Anisotropic three-photon Rabi model with a Kerr term: third level of a sector

A doublet (σz = ±1, σ₊ = σ₋† = |↑⟩⟨↓|) couples to an untruncated oscillator a. In units of a's quantum,
H = a†a + 0.5σz + 0.1a†²a² + 0.3(a³σ₊ + a†³σ₋) + 0.02(a†³σ₊ + a³σ₋).
Enclose the third-lowest eigenvalue E among the states that H connects to |0,↓⟩ (no quanta).

Bounds are rounded outwards (lower ones down, upper ones up). Gaps come from the printed numbers.

a³σ₊ annihilates |0,↓⟩, and a†³σ₊ and a†³σ₋ alternately generate |0,↓⟩, |3,↑⟩, |6,↓⟩, |9,↑⟩, |12,↓⟩, …. In this chain d(n) = ⟨n|H|n⟩ and β(n) = ⟨n−1|H|n⟩², counting sites from 0.
|6j,↓⟩: d(2j) = 6j − 0.5 + 0.1(6j)(6j−1) = 3.6j² + 5.4j − 0.5, β(2j) = 0.09(6j)(6j−1)(6j−2).
|6j+3,↑⟩: d(2j+1) = (6j+3) + 0.5 + 0.1(6j+3)(6j+2) = 3.6j² + 9j + 4.1, β(2j+1) = 0.0004(6j+3)(6j+2)(6j+1).
Thus d = −0.5, 4.1, 8.5, 16.7, 24.7, 36.5, 48.1, 63.5, … and β = 0, 0.0024, 10.8, 0.2016, 118.8, 1.092, 440.64, 3.192, ….

For any weight q > 0, a link can lower the energy by at most qψ(n)² + (β/q)ψ(n−1)², by a completed square. So H ≥ diag R, with R(n) = d(n) − q(n) − β(n+1)/q(n+1) and q(0) = 0. For the tail, q(2j) = 0.1(6j)(6j−1) and q(2j+1) = 0.05(6j+3)(6j+2) give
R(2j) = 3.6j² + 5.4j − 0.5 − 0.1(6j)(6j−1) − 0.008(6j+1) = 5.952j − 0.508,
R(2j+1) = 3.6j² + 9j + 4.1 − 0.05(6j+3)(6j+2) − 0.9(6j+4) = 1.8j² + 2.1j + 0.2.
Beyond site 6, R(n) ≥ R(7) = 22.7 ≥ x = 8.988, so there the pivots of H − x, eliminated inwards by p(n) = d(n) − x − β(n+1)/p(n+1), are at least q(n). From q(7) = 21, rounding down:
p(6): 39.112 − 3.192/21 → 38.96
p(5): 27.512 − 440.64/38.96 → 16.201
p(4): 15.712 − 1.092/16.201 → 15.644
p(3): 7.712 − 118.8/15.644 → 0.118
p(2): −0.488 − 0.2016/0.118 → −2.197
p(1): −4.888 + 10.8/2.197 → 0.027
p(0): −9.488 − 0.0024/0.027 → −9.577
With two negative pivots, Sylvester's law of inertia allows at most two levels below x, so E ≥ 8.988.

Cutting the chain after site 6 can only raise each level (Ritz). At x = 8.99, rounding up:
p(6): 39.11 → 39.11
p(5): 27.51 − 440.64/39.11 → 16.244
p(4): 15.71 − 1.092/16.244 → 15.643
p(3): 7.71 − 118.8/15.643 → 0.116
p(2): −0.49 − 0.2016/0.116 → −2.227
p(1): −4.89 + 10.8/2.227 → −0.04
p(0): −9.49 + 0.0024/0.04 → −9.43
Three are negative, so E < 8.99.

Likewise, with more digits and enough sites to converge, for levels 1 to 4:
level | uncoupled | lower | upper
1 | −0.5 | −0.5008 | −0.5007
2 | 4.1 | 2.3409 | 2.3410
3 | 8.5 | 8.9887 | 8.9888
4 | 16.7 | 10.3354 | 10.3355
Levels 3 and 4 stay at least 1.34 apart.

Levels 2 to 4 have the mean spacing D ≈ 4.00. Each row is a separate certificate, whose pivots keep more digits than the worked ones.
last site kept | lower (pivots) | upper (chain cut there) | gap/D | time
2 | 4.10 (tail) | 10.26 | 1.5 | 5 ms
3 | 7.64 | 10.24 | 0.65 | 6 ms
4 | 8.977 | 9.010 | 0.0083 | 6 ms
5 | 8.983 | 8.998 | 0.0038 | 5 ms
7 | 8.988794 | 8.988807 | 3.3e-6 | 5 ms
8 | 8.988798233 | 8.988798269 | 9.0e-9 | 6 ms
(tail): set by the least R further out.

The uncertified eigenvector's largest weights are 63.0% on |9,↑⟩, 30.6% on |12,↓⟩ and 4.3% on |6,↓⟩, with ⟨a†a⟩ ≈ 9.68 and ⟨σz⟩ ≈ 0.302.